A particle in a floor plan of twelve rectangles

· · A · ·
· B C D E
· F G H ·
I J K L ·

The columns are 2, 1, 2, 1 and 2 wide, and the rows, from the top, 2, 1, 2 and 2 high. Bound the lowest eigenvalue λ of the continuum −∇² in the lettered region, with ψ = 0 on its walls. How is the kinetic energy shared between the directions?

Bounds, including the ranges in percent, are rounded outwards (lower ones down, upper ones up). Gaps and those ranges come from the printed bounds.

Enlarging the region lowers λ, so the enclosing 8×7 box gives λ ≥ π²(1/64 + 1/49) ≥ 0.3556. Rounding it into a disc of the same area 30 also lowers it (Faber–Krahn), so λ ≥ 2.4048²π/30 ≥ 0.6056. Along a wall-to-wall chord of length ℓ, the kinetic energy is at least π²/ℓ² per unit probability. Summed over the axis-parallel chords through a point, 1/ℓ² is 1/49 + 1/36 = 85/1764 in C and K; 1/36 + 1/25 = 61/900 in B, D, J and L; 1/49 + 1/16 = 65/784 in G; 1/25 + 1/16 = 41/400 in F and H; 1/49 + 1/4 = 53/196 in A; 1/36 + 1/4 = 5/18 in I; and no less in E. So λ ≥ 85π²/1764 ≥ 0.4755.

The inscribed 4×5 rectangle BCDFGHJKL gives λ ≤ 41π²/400 ≤ 1.012. A better trial state mixes the normalized ground states of three rectangles, each extended by zero: u₁ on BCDFGHJKL (4×5, level 1.012), u₂ on ACGK (2×7, level 2.669) and u₃ on IJKL (6×2, level 2.742). Where they overlap, (∫uᵢuⱼ, ∫∇uᵢ·∇uⱼ) is (0.729, 0.597) for u₁u₂; (0.369, 0.248) for u₁u₃; (0.179, 0.0855) for u₂u₃. These are rounded to the safe side, and ψ = 20u₁ + 2u₂ + u₃ has ∫ψ² ≥ 478.796 and ∫|∇ψ|² ≤ 476.24, so λ ≤ 0.9947.

Hersch's method gives each shared edge its own number p, and adds p∫ψ² over that edge to the energy on one side and −p∫ψ² on the other, which changes nothing in total. Each rectangle then separates into intervals with these Robin coefficients at their ends (∞ at walls), and λ is at least the lowest rectangle's level. The table gives each interval's two coefficients and its ground state, with rounded constants and coordinates measured within the rectangle, and adds up the exact levels, each rounded down.

rectangle | x ends: ground state | y ends: ground state | level ≥
A | (∞, ∞): sin(πx/2) | (−1.27, ∞): sinh(1.25(2−y)) | 2.467 − 1.571 = 0.896
B | (∞, −1.18): sinh(0.748x) | (−0.46, ∞): sin(1.21(1−y)) | −0.560 + 1.455 = 0.895
C | (1.18, 1.07): cos(0.897x − 0.92) | (−0.5, 1.27): sin(0.328(1−y) + 0.25) | 0.804 + 0.107 = 0.911
D | (−1.07, 2.99): sinh(0.892(1−x) + 0.31) | (−0.36, ∞): sin(1.30(1−y)) | −0.796 + 1.692 = 0.896
E | (−2.99, ∞): sinh(2.99(2−x)) | (∞, ∞): sin(πy) | −8.940 + 9.869 = 0.929
F | (∞, −0.71): sin(0.906x) | (−0.13, 0.46): sin(0.293(2−y) + 0.57) | 0.821 + 0.085 = 0.906
G | (0.71, 0.78): cos(0.769x − 0.75) | (0.21, 0.5): cos(0.551y − 0.36) | 0.591 + 0.303 = 0.894
H | (−0.78, ∞): sin(0.795(1−x)) | (0.25, 0.36): cos(0.524y − 0.45) | 0.631 + 0.274 = 0.905
I | (∞, −1.27): sinh(1.25x) | (∞, ∞): sin(πy/2) | −1.571 + 2.467 = 0.896
J | (1.27, −0.47): sin(0.400x + 0.31) | (∞, 0.13): sin(0.860y) | 0.159 + 0.740 = 0.899
K | (0.47, 0.8): cos(0.713x − 0.58) | (∞, −0.21): sin(0.623y) | 0.508 + 0.387 = 0.895
L | (−0.8, ∞): sin(0.759(1−x)) | (∞, −0.25): sin(0.583y) | 0.576 + 0.339 = 0.915

Hence λ ≥ 0.894, set by G. Subdividing tightens this. Each row below uses the optimal p on its grid for the lower bound, and Rayleigh–Ritz with piecewise biquadratic functions for the upper one. Graded parts grow as 1:3:5:… from both ends.

parts per side | numbers p | functions | lower | upper | gap/upper | time
1 | 15 | 31 | 0.898 | 0.936 | 4.1% | 5 ms
2 equal | 78 | 157 | 0.907 | 0.930 | 2.5% | 10 ms
4 equal | 348 | 697 | 0.916 | 0.928 | 1.3% | 30 ms
8 equal | 1464 | 2929 | 0.9217 | 0.9266 | 0.53% | 90 ms
8 graded | 1464 | 2929 | 0.9238 | 0.9262 | 0.26% | 0.1 s
16 graded | 6000 | 12001 | 0.92538 | 0.92604 | 0.071% | 0.6 s

The certificate's 0.894 closes 90% of the gap between Faber–Krahn's 0.6056 and the upper bound 0.92604.

Let T be the ground state's kinetic energy along the x axis. Multiplying that term by t is the same as dividing lengths along the axis by √t, and the new level is at most 0.92604 + (t − 1)T.

t | lower | upper | hence
0.25 | 0.44464 | 0.44545 | T ≤ 0.642
0.64 | 0.70597 | 0.70691 | T ≤ 0.612
0.81 | 0.8109 | 0.8120 | T ≤ 0.606
1.21 | 1.0477 | 1.0490 | T ≥ 0.579
1.44 | 1.1789 | 1.1804 | T ≥ 0.574
4 | 2.4569 | 2.4610 | T ≥ 0.510

With 0.92538 ≤ λ ≤ 0.92604, T is 62% to 66% of λ along x (the best trial state has 64.0%).